From density inequalities to an energy bound: Am³⁰⁺

The americium ion Am³⁰⁺ has 65 electrons and a fixed nucleus, with H = Σᵢ(−½∇ᵢ² − 95/rᵢ) + W (continuum, nonrelativistic, atomic units), where W sums 1/rᵢⱼ over 2080 pairs. A state with density ρ has kinetic energy T ≥ K∫ρ^(5/3) with K = 2.235 (Lieb–Thirring, with Frank, Hundertmark, Jex and Nam's constant), and ⟨W⟩ ≥ D(ρ) − C∫ρ^(4/3) with C = 1.68 (Lieb–Oxford), where D is the Hartree energy. Use them to bound Am³⁰⁺'s lowest energy E.

Bounds are rounded outwards (lower ones down, upper ones up). Gaps and percentages come from the printed numbers.

The Hartree–Fock determinant [Kr] 4d¹⁰ 4f¹⁴ 5s² 5p³ ⁴S° gives E ≤ −27310. It has T = 27311 against K∫ρ^(5/3) = 20320, and a repulsion 423 below its Hartree energy against the allowance C∫ρ^(4/3) = 924 (ρ spherically averaged). So Lieb–Thirring gives away 6991, or 26% of T, and Lieb–Oxford 501.

Without W, Lieb–Thirring gives E ≥ −1.471 × 95² × 65^(1/3) ≥ −53379, where the exact shells give −95²(2/2 + 8/8 + 18/18 + 32/32 + 5/50) ≥ −37003. To keep W, use D(ρ) ≥ ∫Vρ − D(σ), which drops D(ρ − σ) ≥ 0. Here σ is a sum of Gaussians of charges q and radii a, with the potential V = Σq erf(r/a)/r. Then E ≥ 65μ − D(σ) + ∫min[Kρ^(5/3) − Cρ^(4/3) − (95/r − V + μ)ρ], minimized over ρ at each point. With (q, a) = (1, 0.0059), (6.1, 0.028), (20.2, 0.089), (37.5, 0.25) and μ = −48, E ≥ −41433. That is still 4430 below the bare shells.

Instead, apply Lieb–Thirring only to a share ε of T, just to tame the concave term, and keep the rest exact. As f(ρ) = εKρ^(5/3) − Cρ^(4/3) ≥ −C²ρ/(4εK), that costs about εT + 65C²/(4εK) = 27311ε + 20.5/ε, which suggests ε ≈ 0.027. The full bound is best at ε = 0.027, which leaves 65 electrons in h = −0.4865∇² − 95/r + V − C²/(0.108K), a shift of about 11.7. Then (q, a) = (1.2, 0.0089), (5.1, 0.035), (14.9, 0.095), (35, 0.26), (8.8, 0.49) gives D(σ) ≤ 8611.70 (the unrounded sum of self-energies near 64.5, 296, 932, 1880, 63.0 and cross terms near 191, 211, 182, 24.3, 847, 768, 103, 2126, 296, 627) and, per electron, the lower bounds 1s² −4063.44, 2s² −738.56, 2p⁶ −715.54, 3s² −216.90, 3p⁶ −205.80, 3d¹⁰ −185.21, 4s² −84.44, 4p⁶ −79.33, 4d¹⁰ −69.86, 4f¹⁴ −56.82, 5s² −47.25, 5p³ −45.05, so E ≥ −19786.53 − 8611.70 ≥ −28399.

A better line under f is a tangent to its convex envelope g, taken at the local value of σ: f(ρ) ≥ g(σ) + g′(σ)(ρ − σ). For ε = 0.038, g = f above ρ = (C/(2εK))³ = 968, where the determinant has about 17 electrons. Now h = −0.481∇² − 95/r + V + g′(σ), with (q, a) = (0.19, 0.0049), (1.2, 0.011), (5.2, 0.037), (14.8, 0.097), (35.5, 0.26), (8.1, 0.51). The tables give its terms at a few radii (adding V's parts as rounded), and then its filled levels beside the unscreened ones.

r | σ | V | g′(σ)
0.01 | 95700 | 19 + 96 + 155 + 172 + 154 + 18 = 614 | 194
0.02 | 22900 | 9 + 59 + 144 + 170 + 154 + 18 = 554 | 50.5
0.05 | 5560 | 4 + 24 + 98 + 158 + 152 + 18 = 454 | 4.74
0.1 | 1340 | 2 + 12 + 52 + 127 + 147 + 18 = 358 | −7.49
0.2 | 252 | 0.9 + 6.0 + 26.0 + 73.7 + 128.4 + 17.0 = 252.0 | −8.31
0.5 | 13.2 | 0.4 + 2.4 + 10.4 + 29.6 + 70.5 + 13.5 = 126.8 | −8.31
1 | 0.235 | 0.2 + 1.2 + 5.2 + 14.8 + 35.5 + 8.1 = 65.0 | −8.31

subshell | electrons | −95²/(1.924n²) | determinant's orbital energy | level ≥
1s | 2 | −4691 | −4004 | −3942.64
2s | 2 | −1173 | −731 | −724.73
2p | 6 | −1173 | −709 | −704.70
3s | 2 | −521 | −212 | −212.56
3p | 6 | −521 | −200 | −202.54
3d | 10 | −521 | −180 | −183.74
4s | 2 | −293 | −77.4 | −81.20
4p | 6 | −293 | −72.1 | −76.39
4d | 10 | −293 | −62.3 | −67.30
4f | 14 | −293 | −48.8 | −54.40
5s | 2 | −188 | −37.0 | −44.09
5p | 3 | −188 | −34.9 | −41.98

With D(σ) ≤ 8629.42 (the unrounded sum of self-energies near 2.94, 52.2, 292, 901, 1934, 51.3 and cross terms near 21.4, 29.9, 32.7, 29.3, 3.40, 182, 205, 185, 21.5, 836, 793, 92.9, 2136, 261, 567) and ∫[σg′(σ) − g(σ)] ≤ 270.63, E ≥ −19310.16 − 8629.42 − 270.63 ≥ −28211. Other shares, with σ refitted, give:

ε | constant shift: E ≥ | tangent: E ≥ | gain
0.009 | −29416 | −29412 | 4
0.02 | −28467 | −28399 | 68
0.08 | −29487 | −28421 | 1066
0.2 | −33718 | −29345 | 4373

Evaluating each step in the determinant splits the gap (uncertified):

step | constant, ε = 0.027 | tangent, ε = 0.038
Lieb–Oxford | 501 | 501
Lieb–Thirring on εT | 189 | 266
replacing f by a line | 385 | 123
D(ρ − σ) | 1 | 1
the rest (orbital relaxation, mesh and rounding) | 13 | 10

The pointwise, constant and tangent bounds miss the determinant by 52%, 4.0% and 3.3% of its energy. In the last, Lieb–Oxford causes 56% of the gap. The bound −28211 closes 91% of the bare shells' gap. Onsager's smearing, which needs no share of T, gives the best bound, E ≥ −27717. The pointwise, constant and tangent bounds took 0.4, 0.9 and 6 seconds, but the constant one started from the σ of Onsager's bound, which took 4.